Exactly solvable pieces for the mixed-spin (1/2, 1) Heisenberg model on a bond-depleted triangular lattice, J = (1, 1)

Spins 1/2 (A sites) and 1 (B sites) sit on an infinite triangular lattice with 1/4 of its bonds removed. Its 2D cell has four sites (A, B1 to B3), and B1(0,−1) is B1 shifted by (0,−1) cells. Each cell's nine bonds form two symmetry classes:
class 1, J₁ = 1: B1–B2, B1–B3, B2–B3 (making triangles)
class 2, J₂ = 1: A–B1, A–B1(0,−1), A–B2, A–B2(−1,0), A–B3(−1,0), A–B3(0,−1) (making a connected net)
H = Σ J Sᵢ·Sⱼ counts each bond once, with ħ = 1. Bound the ground-state energy per site, e.

Decimal bounds are rounded outwards (lower ones down, upper ones up). Gaps and percentages come from the printed numbers.

Let cₖ be the mean of ⟨S·S⟩ over class k. The classes have 3/4 and 3/2 bonds per site, so e = (3/4)c₁ + (3/2)c₂. An operator inequality on a small piece, averaged over its symmetry copies, constrains c₁ and c₂ in any state. Minimizing e under such constraints gives a lower bound. A piece's sites are numbered as listed, and a sum of spins shares its letter with its quantum number.

Single bonds allow −2 ≤ c₁ ≤ 1 for spins 1 and 1 and −1 ≤ c₂ ≤ 1/2 for spins 1/2 and 1, so e ≥ −3, with the optimum c = (−2, −1).

Stars.
(a) On the four-arm star {B1, A, A(0,1), B2, B3}, K = S₂+S₃+S₄+S₅ and T = S₁+K give S₁·K = (1/2)T(T+1) − (1/2)K(K+1) − 1, with minimum −4 at (K, T) = (3, 2) (next −3 at (2, 1), then −2 at (1, 0)). Its bonds 1–4, 1–5 (class 1) and 1–2, 1–3 (class 2) give 2c₁ + 2c₂ ≥ −4, which the last optimum's −6 violates.
(b) On the six-arm star {A, B1, B2, B1(0,−1), B2(−1,0), B3(−1,0), B3(0,−1)}, K = S₂+…+S₇ and T = S₁+K give S₁·K = (1/2)T(T+1) − (1/2)K(K+1) − 3/8, with minimum −7/2 at (K, T) = (6, 11/2) (next −3 at (5, 9/2), then −5/2 at (4, 7/2)). Its six bonds of class 2 give 6c₂ ≥ −7/2, which the last optimum's −6 violates.
By (a) and (b), e = (3/8)(2c₁ + 2c₂) + (1/8)(6c₂) ≥ −3/2 − 7/16 = −31/16, now at c = (−17/12, −7/12).

Simplices.
(c) On the triangle {A, B1, B2}, T = S₁+S₂+S₃ gives S₁·S₂ + S₁·S₃ + S₂·S₃ = (1/2)T(T+1) − 19/8, with minimum −2 at T = 1/2 (next −1/2 at 3/2, then 2 at 5/2). Its bonds 2–3 (class 1) and 1–2, 1–3 (class 2) give c₁ + 2c₂ ≥ −2, which the last optimum's −31/12 violates.
By (c), e = (3/4)(c₁ + 2c₂) ≥ −3/2, now at c = (−1, −1/2).

Complete multipartite pieces.
(d) On the braced square {B1, B2, A, B3}, K = S₃+S₄ and T = S₁+S₂+K give S₁·S₂ + S₁·K + S₂·K = (1/2)T(T+1) − (1/2)K(K+1) − 2, with minimum −7/2 at (K, T) = (3/2, 1/2) (next −2 at (1/2, 1/2) and (3/2, 3/2), then −1/2 at (1/2, 3/2)). Its bonds 1–2, 1–4, 2–4 (class 1) and 1–3, 2–3 (class 2) give 3c₁ + 2c₂ ≥ −7/2, which the last optimum's −4 violates.
By (b) and (d), e = (1/6)(6c₂) + (1/4)(3c₁ + 2c₂) ≥ −7/12 − 7/8 = −35/24, now at c = (−7/9, −7/12).

Pieces with weighted inner bonds.
(e) On the three-triangle windmill {A, B1, B2, B1(0,−1), B3(0,−1), B2(−1,0), B3(−1,0)}, K = S₂+S₃, L = S₄+S₅, M = S₆+S₇, N = K+L+M and T = S₁+N give 4S₁·N + S₆·S₇ + S₄·S₅ + S₂·S₃ = 2T(T+1) − 2N(N+1) + (1/2)M(M+1) + (1/2)L(L+1) + (1/2)K(K+1) − 15/2, with minimum −11 at (K, L, M, N, T) = (1, 1, 1, 3, 5/2), (1, 1, 2, 4, 7/2), (1, 2, 2, 5, 9/2) and (2, 2, 2, 6, 11/2) (next −10), up to swapping like groups of sites. Its bonds 2–3, 4–5, 6–7 (class 1) and 1–2, 1–3, 1–4, 1–5, 1–6, 1–7 (class 2), counted with their weights, give 3c₁ + 24c₂ ≥ −11, which the last optimum's −49/3 violates.
By (d) and (e), e = (9/44)(3c₁ + 2c₂) + (1/22)(3c₁ + 24c₂) ≥ −63/88 − 1/2 = −107/88, now at c = (−31/33, −15/44).

Trial states give upper bounds.
Point the spins in a plane, with A at 0°, B1 at 120°, B2 at 240°, B3 at 0°, and turn them by 120° and 240° per cell along the two axes. Then c₁ = cos 120° and c₂ = (1/2)cos 120°, so e ≤ −3/4 = −0.75.
Or isolate the braced square {B1, B2, A, B3}, repeated in every cell. Rotation-averaged ground states make all other bonds vanish. On {B1, B2, A, B3}, the levels are those of (d). So e ≤ (−7/2)/4 = −7/8 = −0.875.

Each row keeps the pieces above it, except in the last column. Gaps run from the exact fractions above to the −7/8 of the product of pieces, relative to its magnitude.
pieces added | inequalities kept for these pieces (the strongest for each left side) | e ≥ | gap | e ≥ from these and single bonds
single bonds | 4 | −3.0000 | 243% | −3.0000
stars | 5 | −1.9375 | 121% | −1.9375
simplices | 2 | −1.5000 | 71% | −1.5000
complete multipartite pieces | 2 | −1.4584 | 67% | −1.8750
pieces with weighted inner bonds | 32 | −1.2160 | 39% | −1.2280
The last column also rests on:
  9c₁ + 4c₂ ≥ −10, from weights 5 (3–4) and 2 (1–3, 1–4, 2–3, 2–4) on the braced square {A, B3, B1, B2}
  for complete multipartite pieces, e = c₂ + (1/4)(3c₁ + 2c₂) ≥ −1 − 7/8 = −15/8
  for pieces with weighted inner bonds, e = (9/136)(9c₁ + 4c₂) + (7/136)(3c₁ + 24c₂) ≥ −45/68 − 77/136 = −167/136
Of the inequalities kept in all rows together, 35 aren't printed above, as no bound in the table needs them.

So −1.2160 ≤ e ≤ −0.8750. With e ≤ −7/8, single bonds and the lettered inequalities force −1.167 ≤ c₁ ≤ −0.333; −0.417 ≤ c₂ ≤ 0.000.

Varying J₂ alone also uses:
  3c₁ ≥ −3, from equal weights on the triangle {B1, B2, B3}
The bound is then a broken line:
J₂ | optimal c | e ≥
0 to 1/3 | (−1, −1/4) | −3/4 − (3/8)J₂
1/3 to 2 | (−31/33, −15/44) | −31/44 − (45/88)J₂